Ten quantum particles joined as a wheel with nine spokes: bounds from springs

Ten distinguishable particles of mass 1, except that number 10 has mass 10, move in the one-dimensional continuum at zero total momentum. They are bonded along 1–2, 1–3, 1–4, 1–5, 1–6, 1–7, 1–8, 1–9, 1–10, 2–3, 2–10, 3–4, 4–5, 5–6, 6–7, 7–8, 8–9, 9–10, and H = Σpᵢ²/2mᵢ + Σ_bonds v(r), with ħ = 1. Bound the ground-state energy E for v = ln r and v = r⁴.

Bounds are rounded outwards (lower ones down, upper ones up), and the constants in their formulas in the safe direction. Percentages come from the printed numbers.

If the kinetic energy is at least Σap², with each p conjugate to its bond, then E is at least the sum of the lowest levels e(a) of ap² + v. The naive split divides each particle's 1/2m equally among its bonds. Any springs kr²/2 on the bonds give a split that wastes nothing: if their ground state has ⟨r²⟩ = (1/2)D on a bond, then a = kD²/2 and p = Σₗ⟨rₗ·r⟩pₗ/⟨r²⟩ (optimized Hall–Post). In the tables D, a and e are rounded down in turn, and sums count each bond of a row. For k = 1 the normal modes' z = ω² solve (z − 4)(z³ − 9z² + 24z − 19)(10z⁵ − 203z⁴ + 1387z³ − 4000z² + 4637z − 1444) = 0, and are 0.478, 1.47, 2.00, 2.65, 3.36, 4, 4.54, 4.88, 9.93, so Σω = ΣD ≈ 16.27.
bonds | naive a | D | a
1–2, 1–9 | 1/18 + 1/6 = 2/9 | 0.88087 | 0.38796
1–3, 1–8 | 1/18 + 1/6 = 2/9 | 0.88135 | 0.38838
1–4, 1–7 | 1/18 + 1/6 = 2/9 | 0.87937 | 0.38664
1–5, 1–6 | 1/18 + 1/6 = 2/9 | 0.87870 | 0.38605
1–10 | 1/18 + 1/60 = 13/180 | 0.54225 | 0.14701
2–3, 8–9 | 1/6 + 1/6 = 1/3 | 1.02800 | 0.52839
2–10, 9–10 | 1/6 + 1/60 = 11/60 | 0.72743 | 0.26457
3–4, 7–8 | 1/6 + 1/6 = 1/3 | 1.03444 | 0.53503
4–5, 6–7 | 1/6 + 1/6 = 1/3 | 1.03488 | 0.53548
5–6 | 1/6 + 1/6 = 1/3 | 1.03492 | 0.53552

For v = ln r, scaling gives e(a) ≥ −0.529838 + (ln a)/2. The best springs obey k ∝ 1/D, solved by iteration (0.1 s) and rounded.
bond | naive e | e at k = 1 | tuned k | D | a | e
1–2 (×2) | −1.2819 | −1.0033 | 0.55 | 1.1621 | 0.3713 | −1.0253
1–3 (×2) | −1.2819 | −1.0028 | 0.51 | 1.2513 | 0.3992 | −0.9890
1–4 (×2) | −1.2819 | −1.0050 | 0.51 | 1.2625 | 0.4064 | −0.9801
1–5 (×2) | −1.2819 | −1.0058 | 0.51 | 1.2629 | 0.4067 | −0.9797
1–10 | −1.8439 | −1.4885 | 1 | 0.6427 | 0.2065 | −1.3186
2–3 (×2) | −1.0792 | −0.8488 | 0.44 | 1.4726 | 0.4770 | −0.9000
2–10 (×2) | −1.3781 | −1.1947 | 0.7 | 0.9128 | 0.2916 | −1.1461
3–4 (×2) | −1.0792 | −0.8426 | 0.41 | 1.5530 | 0.4944 | −0.8821
4–5 (×2) | −1.0792 | −0.8422 | 0.41 | 1.5607 | 0.4993 | −0.8772
5–6 | −1.0792 | −0.8421 | 0.41 | 1.5612 | 0.4996 | −0.8769
Summing over bonds gives E ≥ −22.4097 (naive), −17.8210 (k = 1) and −17.7545 (tuned k). Parabolas α + 9.73 kr²/2 that touch v lie above it, so envelope theory gives Σα + (1/2)Σω ≤ −23.4524 + 5.7705 × √9.73, and E ≤ −5.4525. A Gaussian with variances sD has ⟨H⟩ ≤ 1.4427/s + 9 ln s − 9.4091, so E ≤ −16.8854 at s = 0.16. Write it as exp(−ρ²/4s). Any function of this hyperradius ρ sees at most −0.64120∇² + 18 ln ρ − 28.147 in 9 dimensions, the operator that reproduces those terms, so E ≤ −17.0455.
Thus −17.7545 ≤ E ≤ −17.0455. Relative to ⟨T⟩ = 9, the three splits fall short by 60%, 8.6% and 7.9%, and the envelope misses by 129%. Tuning the springs closes 9% of the gap left at k = 1.

For v = r⁴, scaling gives e(a) ≥ 1.06036 a^(2/3). The best springs obey k ∝ D, solved by iteration (0.1 s) and rounded.
bond | naive e | e at k = 1 | tuned k | D | a | e
1–2 (×2) | 0.389 | 0.56404 | 0.89 | 0.94699 | 0.39907 | 0.57475
1–3 (×2) | 0.389 | 0.56444 | 0.87 | 0.92764 | 0.37432 | 0.55074
1–4 (×2) | 0.389 | 0.56276 | 0.87 | 0.92362 | 0.37108 | 0.54755
1–5 (×2) | 0.389 | 0.56218 | 0.87 | 0.92261 | 0.37027 | 0.54676
1–10 | 0.183 | 0.29535 | 0.59 | 0.62574 | 0.11550 | 0.25148
2–3 (×2) | 0.509 | 0.69303 | 1 | 1.06028 | 0.56209 | 0.72219
2–10 (×2) | 0.342 | 0.43699 | 0.76 | 0.81019 | 0.24943 | 0.42016
3–4 (×2) | 0.509 | 0.69883 | 1 | 1.05601 | 0.55757 | 0.71832
4–5 (×2) | 0.509 | 0.69922 | 1 | 1.05567 | 0.55721 | 0.71801
5–6 | 0.509 | 0.69925 | 1 | 1.05563 | 0.55717 | 0.71797
Summing over bonds gives E ≥ 7.542 (naive), 10.55758 (k = 1) and 10.56641 (tuned k). Parabolas α + 1.65 kr²/2 that touch v lie below it, so envelope theory gives Σα + (1/2)Σω ≥ −2.490 + 7.756 × √1.65, and E ≥ 7.472. A Gaussian with variances sD has ⟨H⟩ ≤ 1.9391/s + 49.349 s², so E ≤ 10.780 at s = 0.27. Functions of its hyperradius see at most −0.86183∇² + 0.49848 ρ⁴ in 9 dimensions, so E ≤ 10.716.
Thus 10.56641 ≤ E ≤ 10.716. Relative to the best upper bound, the three splits fall short by 30%, 1.5% and 1.4%, and the envelope misses by 30%. Tuning the springs closes 6% of the gap left at k = 1.